Inner projections for two particles in a three-dimensional trap, with dipolar repulsion

Two particles in ℝ³ have H = ½(p₁² + p₂² + r₁² + r₂²) + V in oscillator units, with V = 10/r³ at distance r. E is the lowest level with relative angular momentum 1 (as for polarized fermions) and an unexcited centre of mass.

Bounds are rounded outwards (lower ones down, upper ones up). Gaps come from the printed numbers.

Write the state as f(r) times the free r exp(−r²/4). On f, H = 4 + K + V, and means ⟨…⟩ have the weight r⁴ exp(−r²/2). Here Krᵏ = k rᵏ − k(k + 3) rᵏ⁻², so Kr = −4/r + r and Kr² = −10 + 2r². Its levels are 0, 2, 4, … ⟨Krᵏ⟩ = 0 and ⟨r⟩ = μ = (8/3)√(2/π) ≈ 2.127692 give ⟨r⁻¹⟩ = (1/4)μ, ⟨r²⟩ = 5, ⟨r³⟩ = 6μ, ⟨r⁴⟩ = 35, ⟨r⁵⟩ = 48μ, ⟨r⁶⟩ = 315 and ⟨r⁷⟩ = 480μ.

Schwarz's inequality gives V ≥ |g⟩⟨g|/⟨g²/V⟩ for any g. Choosing g = (K − ε)f makes this weaker repulsion solvable: it lifts as many of K's levels above ε as the quadratic form G = ⟨fg⟩ + ⟨g²/V⟩ has negative directions. Try f = 1, with Kf = 0 and 1/V = r³/10:
⟨r³f²⟩ = ⟨r³⟩ = 6μ.
So G ≈ 1.2766ε² − ε, negative from 0 to 0.783. Hence E − 4 ≥ 0.783.

At ε = 1.143, one level must be lifted:
f = 1 − 1.4r − 0.073r²
g = 5.6/r − 0.413 + 0.2002r − 0.062561r²
⟨fg⟩ ≈ ⟨5.6/r − 8.253 + 0.3696r − 0.312692r² + 0.0729708r³ + 0.00456695r⁴⟩ ≈ −4.95990
⟨g²/V⟩ ≈ ⟨3.136r − 0.46256r² + 0.241281r³ − 0.0866048r⁴ + 0.00917554r⁵ − 0.00250494r⁶ + 0.000391388r⁷⟩ ≈ 4.95646.
G ≈ −0.00344 < 0, so E − 4 ≥ 1.143. Bazley's projection on 1, 2, 4, 8 and 16 of K's eigenfunctions gives 0.783, 1.071, 1.1407, 1.14697 and 1.147104.

Building f from the first n of 1, r, r², …, with Rayleigh–Ritz in the same, encloses E − 4. Gaps are relative to V's shift of this level, about 1.15.
n | lower | upper | gap | time
2 | 1.137 | 1.167 | 2.6% | 10 ms
3 | 1.1435 | 1.1518 | 0.72% | 9 ms
4 | 1.1457 | 1.1482 | 0.22% | 10 ms
6 | 1.14704 | 1.14717 | 0.011% | 20 ms
8 | 1.147147 | 1.147161 | 0.0012% | 30 ms
12 | 1.1471501 | 1.1471516 | 0.00013% | 70 ms
16 | 1.147151157 | 1.147151208 | 4.4×10⁻⁶% | 0.10 s
So 5.147151157 ≤ E ≤ 5.147151208.